Temple and Schur bounds for Mn₄ as a three-armed star

All 4 sites are Mn³⁺ (s = 2). H = Σ J Sᵢ·Sⱼ over 3 bonds (model values, cm⁻¹):
J = 11 on 1–4
J = 10 on 1–3
J = 8 on 1–2
Bound E(S), the lowest energy of total spin S, and find the ground state's spin.

Bounds are rounded outwards (lower ones down, upper ones up), and the squared elements w and the terms of Schur's sum are rounded up. Errors and differences come from the printed numbers.

With S(…) summing spins, H is H₀ = 10 S₁·S(2,3,4) plus V = −2 S₁·S₂ + S₁·S₄. If S(2,4) and S(2,3,4) have spins a and b, H₀ has Kambe's levels ε = −5 b(b+1) + 5 S(S+1) − 30. Piece by piece,
  −2 S₁·S₂ ≥ −2×2×2 = −8
  S₁·S₄ ≥ −2×(2 + 1) = −6
So V ≥ −8 − 6 = −14.

By Weyl, a sector's nth level is at least its nth ε − 14; ρ is this bound for n = 2. Its first Kambe state has ⟨H⟩ = η ≥ E, where each bond of V adds J × projection factors × the dot product of the groups it joins. V's squared elements w to other states follow from 6j symbols, and only nonzero ones are listed. Temple gives E ≥ η − Σw/(ρ − η) if η < ρ. The Schur complement gives E ≥ L if L < ρ and Σ w/(ε − 14 − L) ≤ η − L.

S = 4, 15 multiplets: (a, b) = (4, 6) at ε = −140, (3, 5) at −80, (4, 5) at −80, (2, 4) at −30, …
  η = −140 − 2×(1/3)×(−14) + 1×(1/3)×(−14) = −406/3, between −135.3334 and −135.3333, and ρ = −94.
  To (3, 5) at −80: w = (−2 − 1)²×52/33 < 14.19
  To (4, 5) at −80: w = (−2 + 1)²×52/99 < 0.5253
  Temple: E ≥ −135.3334 − 14.7153/41.3333 ≥ −135.690.
  Schur: L = −135.687 works, as 14.19/41.687 + 0.5253/41.687 ≤ 0.3404 + 0.0127 = 0.3531 ≤ 0.3536.

S = 3, 17 multiplets: (a, b) = (3, 5) at ε = −120, (4, 5) at −120, (2, 4) at −70, (3, 4) at −70, …
  η = −120 − 2×(3/10)×(−12) + 1×(3/10)×(−12) = −116.4. The lowest ε is degenerate, so Weyl's E ≥ −134 stands.

Diagonalization certifies −135.59115 ≤ E(4) ≤ −135.59114. Errors from that upper end, relative to η − E ≈ −135.3333 + 135.59114 = 0.25784, with Schur and Ritz keeping the lowest Kambe states exactly:
  Weyl: ≥ −154 (7140%)
  Temple: ≥ −135.690 (38%)
  1 state: ≥ −135.687 (37%), ≤ −135.3333 (100%)
  3 states: ≥ −135.59144 (0.12%), ≤ −135.5892 (0.75%)
  6 states: ≥ −135.59115 (<0.01%), ≤ −135.59113 (<0.01%)
Second-order perturbation theory, −135.3333 − 14.19/60 − 0.5253/60 ≈ −135.579, is too high by 4.7% of η − E.

For other spins Weyl gives E(2) ≥ −114 from (2, 4), E(5) ≥ −104 from (4, 6), E(1) ≥ −94 from (1, 3), and no less for the rest. So S = 4 is lowest, by between −134 + 135.59114 = 1.59114 and −116.4 + 135.59115 = 19.19115 cm⁻¹.